Keeping one direction of a positive remainder for a quadratic-plus-quartic potential in three dimensions

(a) A particle in three dimensions has H = −∇² + V with V = r⁴ − r²/2 (ħ²/2m = 1). E₀ is its lowest energy with angular momentum ℓ = 1. Compare V with a solvable potential, then improve that bound by the Cauchy–Schwarz inequality.
(b) As in (a), with V = 2r⁴ − r²/2.
(c) As in (a), with V = 9r⁴ − r²/2.

Bounds are rounded outwards (lower ones down, upper ones up). Percentages come from the rounded numbers as printed.

(a) Writing ψ = rYf(r), with Y a spherical harmonic, makes f a radial function in 5 dimensions, with ∇²f = f″ + 4f′/r and weight r⁴.

With the harmonic potential V₀ = 4r², H₀ has levels eₙ = 2(4n + 5). It has φ = e^(−r²) at energy e₀ = 10 and a gap Δ = 8 above it. The remainder P = V − V₀ + 81/16 is nonnegative,
  V − V₀ + 81/16 = r⁴ − 9r²/2 + 81/16 = (r² − 9/4)² ≥ 0
and dropping it gives E₀ ≥ 10 − 81/16 = 79/16.

Keep instead P ≥ |Pφ⟩⟨Pφ|/⟨P⟩ and H₀ ≥ e₀ + Δ(1 − |φ⟩⟨φ|). Their sum exceeds e₀ by at least the lower eigenvalue δ of a 2 × 2 matrix on the span of φ and Pφ, with trace Δ + ⟨P²⟩/⟨P⟩ and determinant Δ⟨P⟩. Averaging over the normalized φ², ⟨rⁿ⁺²⟩/⟨rⁿ⟩ = (n + 5)/4, so ⟨r²⟩ = 5/4, ⟨r⁴⟩ = 35/16, ⟨r⁶⟩ = 315/64 and ⟨r⁸⟩ = 3465/256. Then
  ⟨P⟩ = ⟨r⁴ − 9r²/2 + 81/16⟩ = 35/16 − 45/8 + 81/16 = 13/8
  ⟨P²⟩ = ⟨r⁸ − 9r⁶ + 243r⁴/8 − 729r²/16 + 6561/256⟩ = 3465/256 − 2835/64 + 8505/128 − 3645/64 + 6561/256 = 279/64
  trace = 8 + (279/64)/(13/8) = 1111/104 and determinant = 13
so E₀ ≥ 79/16 + δ = 79/16 + 1111/208 − √((1111/208)² − 13) > 6.338. From above, φ itself gives E₀ ≤ 79/16 + 13/8 = 105/16 < 6.563.

Take f = (1 + r²)φ with φ = e^(−5r²/4), so that f′/φ = −5r³/2 − r/2. Averaging over the normalized φ², ⟨rⁿ⁺²⟩/⟨rⁿ⟩ = (n + 5)/5, so ⟨r²⟩ = 1, ⟨r⁴⟩ = 7/5, ⟨r⁶⟩ = 63/25 and ⟨r⁸⟩ = 693/125. Then
  norm = ⟨r⁴ + 2r² + 1⟩ = 7/5 + 2 + 1 = 22/5
  kinetic = ⟨25r⁶/4 + 5r⁴/2 + r²/4⟩ = 63/4 + 7/2 + 1/4 = 39/2
  potential = ⟨r⁸ + 3r⁶/2 − r²/2⟩ = 693/125 + 189/50 − 1/2 = 1103/125
and E₀ ≤ (39/2 + 1103/125)/(22/5) = 7081/1100 < 6.438.

So 6.338 ≤ E₀ ≤ 6.438, a gap of 1.5% of the height above the bottom of the well (6.49). Numerically (uncertified) E₀ ≈ 6.4246. On the same scale the lower bounds 4.937 and 6.338 miss it by 23% and 1.3%, and the upper bounds 6.563 and 6.438 by 2.1% and 0.21%. The projection recovers 94% of what dropping P lost.

(b) With the harmonic potential V₀ = 25r²/4, H₀ has levels eₙ = (5/2)(4n + 5). It has φ = e^(−5r²/4) at energy e₀ = 25/2 and a gap Δ = 10 above it. The remainder P = V − V₀ + 23/4 is nonnegative,
  V − V₀ + 23/4 = 2r⁴ − 27r²/4 + 23/4 = 2(r² − 27/16)² + 7/128 ≥ 0
and dropping it gives E₀ ≥ 25/2 − 23/4 = 27/4.

Averaging over the normalized φ², ⟨rⁿ⁺²⟩/⟨rⁿ⟩ = (n + 5)/5, so ⟨r²⟩ = 1, ⟨r⁴⟩ = 7/5, ⟨r⁶⟩ = 63/25 and ⟨r⁸⟩ = 693/125. Then
  ⟨P⟩ = ⟨2r⁴ − 27r²/4 + 23/4⟩ = 14/5 − 27/4 + 23/4 = 9/5
  ⟨P²⟩ = ⟨4r⁸ − 27r⁶ + 1097r⁴/16 − 621r²/8 + 529/16⟩ = 2772/125 − 1701/25 + 7679/80 − 621/8 + 529/16 = 5561/1000
  trace = 10 + (5561/1000)/(9/5) = 23561/1800 and determinant = 18
so E₀ ≥ 27/4 + δ = 27/4 + 23561/3600 − √((23561/3600)² − 18) > 8.311. From above, φ itself gives E₀ ≤ 27/4 + 9/5 = 171/20 = 8.55.

Take f = (1 + 2r²/3)φ with φ = e^(−3r²/2), so that f′/φ = −2r³ − 5r/3. Averaging over the normalized φ², ⟨rⁿ⁺²⟩/⟨rⁿ⟩ = (n + 5)/6, so ⟨r²⟩ = 5/6, ⟨r⁴⟩ = 35/36, ⟨r⁶⟩ = 35/24 and ⟨r⁸⟩ = 385/144. Then
  norm = ⟨4r⁴/9 + 4r²/3 + 1⟩ = 35/81 + 10/9 + 1 = 206/81
  kinetic = ⟨4r⁶ + 20r⁴/3 + 25r²/9⟩ = 35/6 + 175/27 + 125/54 = 395/27
  potential = ⟨8r⁸/9 + 22r⁶/9 + 4r⁴/3 − r²/2⟩ = 385/162 + 385/108 + 35/27 − 5/12 = 1105/162
and E₀ ≤ (395/27 + 1105/162)/(206/81) = 3475/412 < 8.435.

So 8.311 ≤ E₀ ≤ 8.435, a gap of 1.5% of the height above the bottom of the well (8.45). Numerically (uncertified) E₀ ≈ 8.4185. On the same scale the lower bounds 6.750 and 8.311 miss it by 20% and 1.3%, and the upper bounds 8.550 and 8.435 by 1.6% and 0.20%. The projection recovers 94% of what dropping P lost.

(c) With the harmonic potential V₀ = 81r²/4, H₀ has levels eₙ = (9/2)(4n + 5). It has φ = e^(−9r²/4) at energy e₀ = 45/2 and a gap Δ = 18 above it. The remainder P = V − V₀ + 12 is nonnegative,
  V − V₀ + 12 = 9r⁴ − 83r²/4 + 12 = 9(r² − 83/72)² + 23/576 ≥ 0
and dropping it gives E₀ ≥ 45/2 − 12 = 21/2.

Averaging over the normalized φ², ⟨rⁿ⁺²⟩/⟨rⁿ⟩ = (n + 5)/9, so ⟨r²⟩ = 5/9, ⟨r⁴⟩ = 35/81, ⟨r⁶⟩ = 35/81 and ⟨r⁸⟩ = 385/729. Then
  ⟨P⟩ = ⟨9r⁴ − 83r²/4 + 12⟩ = 35/9 − 415/36 + 12 = 157/36
  ⟨P²⟩ = ⟨81r⁸ − 747r⁶/2 + 10345r⁴/16 − 498r² + 144⟩ = 385/9 − 2905/18 + 362075/1296 − 830/3 + 144 = 36419/1296
  trace = 18 + (36419/1296)/(157/36) = 138155/5652 and determinant = 157/2
so E₀ ≥ 21/2 + δ = 21/2 + 138155/11304 − √((138155/11304)² − 157/2) > 14.303. From above, φ itself gives E₀ ≤ 21/2 + 157/36 = 535/36 < 14.862.

Take f = (1 + r²)φ with φ = e^(−5r²/2), so that f′/φ = −5r³ − 3r. Averaging over the normalized φ², ⟨rⁿ⁺²⟩/⟨rⁿ⟩ = (n + 5)/10, so ⟨r²⟩ = 1/2, ⟨r⁴⟩ = 7/20, ⟨r⁶⟩ = 63/200 and ⟨r⁸⟩ = 693/2000. Then
  norm = ⟨r⁴ + 2r² + 1⟩ = 7/20 + 1 + 1 = 47/20
  kinetic = ⟨25r⁶ + 30r⁴ + 9r²⟩ = 63/8 + 21/2 + 9/2 = 183/8
  potential = ⟨9r⁸ + 35r⁶/2 + 8r⁴ − r²/2⟩ = 6237/2000 + 441/80 + 14/5 − 1/4 = 11181/1000
and E₀ ≤ (183/8 + 11181/1000)/(47/20) = 17028/1175 < 14.492.

So 14.303 ≤ E₀ ≤ 14.492, a gap of 1.3% of the height above the bottom of the well (14.5). Numerically (uncertified) E₀ ≈ 14.4638. On the same scale the lower bounds 10.500 and 14.303 miss it by 27% and 1.1%, and the upper bounds 14.862 and 14.492 by 2.7% and 0.19%. The projection recovers 96% of what dropping P lost.